H in a tube of radius 0.4: finding a lower bound with a short, complete proof

An electron moves at distance r from a charge 1 fixed at the origin, and at distance ρ from the z axis. A hard wall confines it to ρ ≤ 0.4. E is the ground-state energy. In atomic units
  H = −∇²/2 + V, with V = −1/r.
A large variational calculation gives E ≈ 15.0416 (computed). The task is to prove a lower bound without a basis set.

The configurations are 0 ≤ ρ ≤ r with ρ ≤ 0.4. The lowest state is unique and has no nodes, so it is a function of r and ρ. With Δ = ∇²,
  |∇r|² = 1, |∇ρ|² = 1, ∇r·∇ρ = ρ/r, Δr = 2/r, Δρ = 1/ρ.

The local energy of φ = exp(−S) is
  W = Hφ/φ = V + ΔS/2 − |∇S|²/2.
For any state ψ of this form, integration by parts gives ⟨ψ|H − W|ψ⟩ = ∫|∇ψ − ψ∇φ/φ|²/2 ≥ 0, so E ≥ inf W (Barta's inequality). Here S must be finite inside the region. It may have cusps, but no kink across a surface, which would add a delta function to W. To be checked by hand, the proof must be short, so allow at most 25 terms in the numerator of W minus a constant, as one fraction in r and ρ. Limits are for ε → 0⁺. Proved bounds are rounded outwards.

A beam search adds simple terms to S one at a time, within that limit, with constants sized from the variational calculation. At each step it keeps up to three forms of S, judged by their gap to the computed E and the length of the numerator, and in all it tries about 120. The steps below retrace the start of the winning form, and show in hindsight that all but the last fall short of the final bound. Each new term is compared with others that are picked afterwards, from those that do clearly worse, or from the best few of those that are too long for the search.

Start with S = αr + β ln(0.16 − ρ²), for which
  W = (α − 1)/r − α²/2 − 2β/(0.16 − ρ²) + 2αβρ²/(r(0.16 − ρ²)) − 2(β² + β)ρ²/(0.16 − ρ²)².
A search over simple configurations finds a few that bound inf W from above.
  At r = 0.4 − ε, ρ = 0.4 − ε (at the wall, perpendicular to the axis), ε²W tends to C₁ = −β²/2 − β/2, which must not be negative.
  At r = 1/ε, ρ = 0 (far away, along the axis), W tends to W₁ = −α²/2 − 25β/2.
So inf W ≤ W₁ + 19C₁ = −α²/2 − 19β²/2 − 22β = 242/19 − α²/2 − (19β + 22)²/38. Whatever the coefficients, that is at most 12.74.

Some candidates for a term γf, with all the coefficients optimized (computed):
  f | terms in the numerator | best γ | inf W
  ρ² | 8 | 0.68 | 13.0
  ρ⁴/r² | 19 | 0.80 | 12.0
  ρ²/(0.3 + ρ) | 19 | 0.23 | 12.8
  ln(0.1 + r²) | 18 | 0.020 | 12.0
  ρ²/(1 + r)² | 30 | 2.5 | 12.0
The winning form has f = ρ², for which Δf = 4, so that S = αr + β ln(0.16 − ρ²) + γρ².
The winning form has one more term, ρ⁴, which raises inf W to about 13.5 (computed). But no short proof is found beyond this step, so stop here.
This step's optimum has α ≈ 1.27, β ≈ −1.00 and γ ≈ 0.677. To leave room to round the coefficients, aim for E ≥ 12.8.

Round the coefficients to fractions one at a time, optimizing the rest again. Repeat with larger denominators, and keep the shortest proof found. With S = r − ln(0.16 − ρ²) + ρ²,
  ∂S/∂r = 1
  ∂S/∂ρ = 2ρ + 2ρ/(0.16 − ρ²) = 2ρ(29 − 25ρ²)/(4 − 25ρ²)
  ΔS = 2/r + 4 + 4/(0.16 − ρ²) + 4ρ²/(0.16 − ρ²)²
Multiply W − 12.8 by D = 10r(4 − 25ρ²)², which is positive, one part at a time:
  D(V − 12.8) = −160 − 2048r + 2000ρ² + 25600rρ² − 6250ρ⁴ − 80000rρ⁴
  DΔS/2 = 160 + 2320r − 2000ρ² − 4000rρ² + 6250ρ⁴ + 12500rρ⁴
  D|∇S|²/2 = 5r(4 − 25ρ²)² + 20ρ²(29 − 25ρ²)(4 − 25ρ²) + 20rρ²(29 − 25ρ²)²
    = 80r + 2320ρ² + 15820rρ² − 16500ρ⁴ − 25875rρ⁴ + 12500ρ⁶ + 12500rρ⁶
  N = D(W − 12.8) = 192r − 2320ρ² + 5780rρ² + 16500ρ⁴ − 41625rρ⁴ − 12500ρ⁶ − 12500rρ⁶
Put r = 2v/5 + w and ρ = 2v/5, with 0 ≤ v ≤ 1 and w ≥ 0. Then
  25N = 1920v + 4800w − 9280v² + 9248v³ + 23120v²w + 10560v⁴ − 10656v⁵ − 26640v⁴w − 1280v⁶ − 512v⁷ − 1280v⁶w
    = 10v(1 − v²)(2 − 5v)²(47 + 3v) + 2(1 − v²)(20v + 2400w + 9v³ + 13960v²w + 265v⁴ + 256v⁵ + 640v⁴w)
In the final forms, every term is a product of squares and of factors that are nonnegative in the allowed ranges, so W ≥ 12.8 everywhere, and E ≥ 12.8.